Weighted clusters for the SU(3) Heisenberg model on a partly bond-decorated kisrhombille lattice, J = (1, 0.8, 0.6, 0.3)

SU(3) spins, each with three colours, sit on the infinite kisrhombille lattice with an extra site on each bond of one kind. Its 2D cell has twelve sites (A, B1, B2, C1 to C3, D1 to D6), and B1(1,0) is B1 shifted by (1,0) cells. Each cell's 24 bonds form four symmetry classes:
class 1, J₁ = 1: A–B1, A–B1(1,0), A–B1(0,1), A–B2, A–B2(1,0), A–B2(1,−1) (original bonds, making a connected net)
class 2, J₂ = 0.8: B1–D2, B1–D3(0,−1), B1–D6, B2–D1, B2–D4(−1,1), B2–D5 (making three-arm stars)
class 3, J₃ = 0.6: C1–D2, C1–D5, C2–D4, C2–D6, C3–D1, C3–D3 (making three-site paths)
class 4, J₄ = 0.3: A–C1, A–C1(1,0), A–C2, A–C2(0,1), A–C3, A–C3(1,−1) (original bonds, making a connected net)
H = Σ J Pᵢⱼ counts each bond once. Pᵢⱼ swaps two sites' colours. Bound the ground-state energy per site, e.

Bounds are rounded outwards (lower ones down, upper ones up). Unless stated otherwise, gaps and percentages come from the printed numbers.

Let p₁, p₂, p₃, p₄ be the means of ⟨P⟩ over each class. Then e = 0.5 p₁ + 0.4 p₂ + 0.3 p₃ + 0.15 p₄. The contents of Young diagrams with at most three rows show 2p₃ + p₄ ≥ −2 on a three-arm star (C1, A, D2, D5), 6p₁ ≥ −2 on a six-arm star (A, B1, B2, B1(1,0), B1(0,1), B2(1,0), B2(1,−1)) and 3p₁ + 3p₂ ≥ −2 on a six-arm star (B1, A, D2, D6, A(−1,0), A(0,−1), D3(0,−1)). Multiplying by 0.15, 1/60 and 2/15 and summing gives e ≥ −0.6000.

Any state bounds e from above. These repeat a unit along the given cell vectors, perhaps with commuting or disjoint gates on top, so that interval arithmetic can evaluate them on the infinite lattice.
optimized unit | repeated by | e ≤
twelve unentangled spins | (1,0) (0,1) | 10⁻⁶
one 9-site and one 3-site cluster | (1,0) (0,1) | −0.2662
one 9-site and one 3-site cluster joined by three 3-site gates | (1,0) (0,1) | −0.3323

For Anderson's cluster bound, spread one cell's total couplings, 6 for p₁, 4.8 for p₂, 3.6 for p₃ and 1.8 for p₄, over the matching terms in a cluster, to make an operator W. Averaged over its symmetry copies, ⟨W⟩ = 12e in the ground state, so e ≥ λ/12 for its lowest eigenvalue λ. The weights can be tuned, and other terms added with weights that cancel over equivalent places, since neither changes that average. These are five of 38 clusters tried with tuned weights, each the best trade-off of bound and simplicity in its size range, except IV, picked as a weaker contrast:
I, D1 with its two neighbours and three further sites: D1, B2, C3, A(−1,0), A, A(−1,1)
II, B1 with five of its six neighbours and two further sites: B1, A, D2, D6, A(−1,0), A(0,−1), C1, C2
III, B1 with its six neighbours and two further sites: B1, D3(0,−1), A, D2, D6, A(−1,0), A(0,−1), C1, C2
IV, C1 with its four neighbours and four further sites: C1, D2, D5, A, A(−1,0), B1, B2, C1(1,0), C1(−1,0)
V, B1 with its six neighbours and four further sites: B1, D3(0,−1), A, D2, D6, A(−1,0), A(0,−1), C1, C2, B2, B2(1,−1)

The table has certified lower bounds on e, with the number of free weights in brackets. The gap is from a row's best bound to the best trial state's energy, relative to 0.7823, that state's depth below the infinite-temperature energy 0.45.
cluster | sites | bonds by class | equal weights | tuned weights | added pair terms | added three-site terms | gap | seconds
I | 6 | 3+1+1+2 | −0.6944 | −0.6753 (1) | −0.6753 (2) | −0.6753 (3) | 44% | 0.2
II | 8 | 3+2+2+4 | −0.6058 | −0.6026 (2) | −0.5993 (4) | −0.5990 (10) | 34% | 0.5
III | 9 | 3+3+2+4 | −0.5889 | −0.5790 (3) | −0.5677 (9) | −0.5666 (28) | 30% | 1
IV | 9 | 4+2+2+4 | −0.7306 | −0.6479 (1) | none free | none free | 40% | 0.3
V | 11 | 7+3+2+4 | −0.6393 | −0.5400 (5) | −0.5360 (13) | not run | 26% | 9
On V, tuned weights close 32% of the gap from −0.6393 and added pair terms 1.3%. The 8 sites of II beat the 9 of IV by 0.0489.

Number the sites of V from 1 to 11. Each row's terms share its weight evenly.
for | terms | equal weight | mean in a ground state of that W | tuned weight
p₁ | 1–3 | 6/7 | 0.155 | 1.98
p₁ | 1–6, 1–7 | 12/7 | 0.049 | 2.86
p₁ | 3–10, 3–11 | 12/7 | −0.699 | 0.62
p₁ | 6–10, 7–11 | 12/7 | −0.735 | 0.54
p₂ | 1–2 | 1.6 | −0.851 | 0.91
p₂ | 1–4, 1–5 | 3.2 | −0.319 | 3.89
p₃ | 4–8, 5–9 | 3.6 | −0.875 | 3.6
p₄ | 3–8, 3–9 | 0.9 | 0.294 | 1.04
p₄ | 6–8, 7–9 | 0.9 | −0.182 | 0.76
Equal weights let p₁ be −0.735 on 6–10 but 0.155 on the equivalent 1–3. Tuning gives these two terms the weights 0.27 and 2.0, and both means become −0.391 in a mixture of the tuned W's lowest states. For the Young diagrams [5,4,2], [4,4,3], [5,3,3], [6,3,2], [5,5,1], W's lowest levels are −6.4793, −6.4786, −6.4779, −6.2949, −6.1846, and no other sector goes below the least of them. With these rounded weights, interval Cholesky factorization proves W ≥ −6.4793, so e ≥ −0.5400.

That optimum still tells apart operators that the lattice makes equivalent. Added terms equalize the sets (a), (b) and (c) in turn, each the best of up to four tried, using three of the eight further free weights.
set | added terms | mean just before its turn | weight
(a) | P on 3–6, 3–7 | 0.492 | 0.08
(a) | P on 6–7 | −0.176 | −0.08
(b) | P on 2–8, 2–9 | 0.304 | −0.11
(b) | P on 4–9, 5–8 | 0.390 | 0.11
(c) | P on 1–8, 1–9 | 0.429 | 0.07
(c) | P on 8–10, 9–11 | 0.342 | −0.07
The nine earlier weights are now 1.93, 2.95, 0.62, 0.5, 0.97, 3.83, 3.6, 0.98, 0.82. With this rounding, W ≥ −6.4389, so e ≥ −0.5366, a gain of 0.0034. With unrounded weights, the three steps bring 80%, 13% and 7% of the gain. The table's −0.5360 comes from a separate certificate, with all 13 free weights tuned to seven decimals.

The best lower bound is the table's entry for V with added pair terms, whose certificate isn't printed. So −0.5360 ≤ e ≤ −0.3323, which is 0.3323 to 0.5360 below the unentangled state's 0.
uncertified mean | optimum of cluster V | best trial state | difference × coefficient in e
p₁ | −0.3907 | −0.1166 | 0.1371
p₂ | −0.2220 | −0.1903 | 0.0127
p₃ | −0.8752 | −0.8082 | 0.0201
p₄ | 0.0720 | 0.2969 | 0.0337
The last column adds up to 0.2036, which differs from cluster V's gap of 0.2037 owing to rounding.

Retuning cluster III, without added terms, at other values of J₃ gives these bounds, beside its uncertified means:
J₃ | e ≥ | p₁ | p₂ | p₃ | p₄
0 | −0.3756 | −0.37 | −0.29 | 0.23 | −0.50
0.2 | −0.4157 | −0.42 | −0.22 | −0.66 | −0.35
0.4 | −0.4916 | −0.51 | −0.09 | −0.84 | −0.22
0.8 | −0.6698 | −0.56 | 0.002 | −0.92 | −0.15
1 | −0.7626 | −0.57 | 0.03 | −0.94 | −0.14
1.4 | −0.9519 | −0.59 | 0.07 | −0.96 | −0.13
Used as a trial state at another J₃, the original ground state has energy e + (0.5 p₃)(J₃ − 0.6), which can't be below that row's bound. Since e ≤ −0.3323, J₃ = 0 gives p₃ ≤ (−0.3756 + 0.3323)/(−0.3) ≤ 0.145.